Hydrogen near a hard wall

Let r₁ and r₂ be the distances from z = −0.75 and z = 0.75 on the axis. An electron is kept to z > 0, with ψ = 0 on the boundary and H = −½∇² − 1/r₂, in atomic units. Enclose E, the lowest level with L_z = 1, in the 3D continuum.

Bounds are rounded outwards (lower ones down, upper ones up), as are the least and greatest ratios before they are added. Gaps come from the printed numbers.

Removing the wall gives E ≥ −1/8. Moving it up to the nucleus instead gives E ≤ −1/18.

With ξ, η = (r₁ ± r₂)/1.5 and ψ = (x + iy) f(ξ)g(η), 2r₁r₂(H − ε)ψ/ψ = α(ξ) + β(η), where
  αf = (1 − ξ²)f″ − 4ξf′ − (1.125εξ² + 1.5ξ)f,
  βg = (η² − 1)g″ + 4ηg′ + (1.125εη² − 1.5η)g.
For positive f and g that vanish at the wall, min α + min β ≥ 0 proves E ≥ ε, and max α + max β ≤ 0 proves E ≤ ε, since (H − ε)ψ/ψ then has one sign (Barta). Write ε = −p²/1.125. Put t = (ξ − 1)/(ξ + 1) in f and η = 1 − t in g, with derivatives in t from now on. The form f = e^(−pξ)(ξ + 1)^σ u(t), with σ = 0.75/p − 2, keeps α bounded. When a quotient's numerator and denominator are expanded in t^j(1 − t)^(n − j), it is a weighted mean of the ratios of their coefficients.

At p = 0.27:
  81αu = −(81t − 162t² + 81t³)u″ − (162 − 123.48t − 126t²)u′ − (154.1151 + 112t)u,
  u = 2 + t,
  α = (−470.2302 − 254.6351t + 14t²)/[81(2 + t)],
  with ratios −470.2302/162 ≈ −2.903, −1195.0955/405 ≈ −2.951, −710.8653/243 ≈ −2.925.
  βg = −(2t − t²)g″ − (4 − 4t)g′ − (1.5729 − 1.6458t + 0.0729t²)g, and a finite β needs g″(1) = 0,
  g = (1 − t)(34 − 5t + 2t² − t³ + t⁴) = 34 − 39t + 7t² − 3t³ + 2t⁴ − t⁵,
  β = (102.5214 − 20.1783t + 44.1466t² − 70.771t³ + 36.6355t⁴ + 1.7187t⁵ − 0.0729t⁶)/(34 − 5t + 2t² − t³ + t⁴),
  with ratios 102.5214/34 ≈ 3.015, 594.9501/199 ≈ 2.990, 1481.0761/487 ≈ 3.041, 1954.4604/637 ≈ 3.068, 1425.2401/470 ≈ 3.032, 553.5/186 ≈ 2.976, 94/31 ≈ 3.032.
Since −2.96 + 2.97 > 0, E ≥ −0.06480.

At p = 0.266:
  17689αu = −(17689t − 35378t² + 17689t³)u″ − (35378 − 25205.096t − 28994t²)u′ − (35454.801116 + 26378t)u,
  u = 9 + 5t,
  α = (−495983.210044 − 288650.52558t + 13080t²)/[17689(9 + 5t)],
  with ratios −495983.210044/159201 ≈ −3.1155, −1280616.945668/406847 ≈ −3.1477, −771553.735624/247646 ≈ −3.1156.
  βg = −(2t − t²)g″ − (4 − 4t)g′ − (1.570756 − 1.641512t + 0.070756t²)g,
  g = (1 − t)(22 − 3t + t³) = 22 − 25t + 3t² + t³ − t⁴,
  β = (65.443368 + 4.825532t − 36.481168t² + 26.641512t³ + 1.641512t⁴ − 0.070756t⁵)/(22 − 3t + t³),
  with ratios 65.443368/22 ≈ 2.9747, 332.042372/107 ≈ 3.1032, 637.25464/208 ≈ 3.0637, 600.58488/203 ≈ 2.9585, 292/100 ≈ 2.9200, 62/20 ≈ 3.1000.
Since −3.115 + 3.104 < 0, E ≤ −0.06289.

Polynomials fitted to flatten α and β do better, and are checked exactly. Numerical solutions guide the fits and each ε. The ranges are taken at ε ≈ E, and gaps are relative to the free level's binding 1/8.
degree | range of α | range of β | lower | upper | relative gap | seconds
2 | 2.0e-4 | 1.6 | −0.072 | −0.054 | 0.14 | 0.09
3 | 9.0e-6 | 0.35 | −0.0647 | −0.0611 | 0.029 | 0.07
4 | 7.2e-7 | 0.11 | −0.0644 | −0.0632 | 0.0096 | 0.07
6 | 2.0e-8 | 0.0050 | −0.063896 | −0.063844 | 4.2e-4 | 0.1
8 | 9.0e-10 | 2.2e-4 | −0.0638719 | −0.0638696 | 1.8e-5 | 0.1
11 | 1.9e-11 | 1.8e-6 | −0.063870783 | −0.063870764 | 1.5e-7 | 0.1
α and β approach the separation constants −3.025 and 3.025 (uncertified).

Varying the nucleus's z:
nucleus's z | lower | upper
0.525 | −0.06106 | −0.06105
0.675 | −0.06290 | −0.06289
0.75 | −0.06388 | −0.06387
1.05 | −0.06812 | −0.06811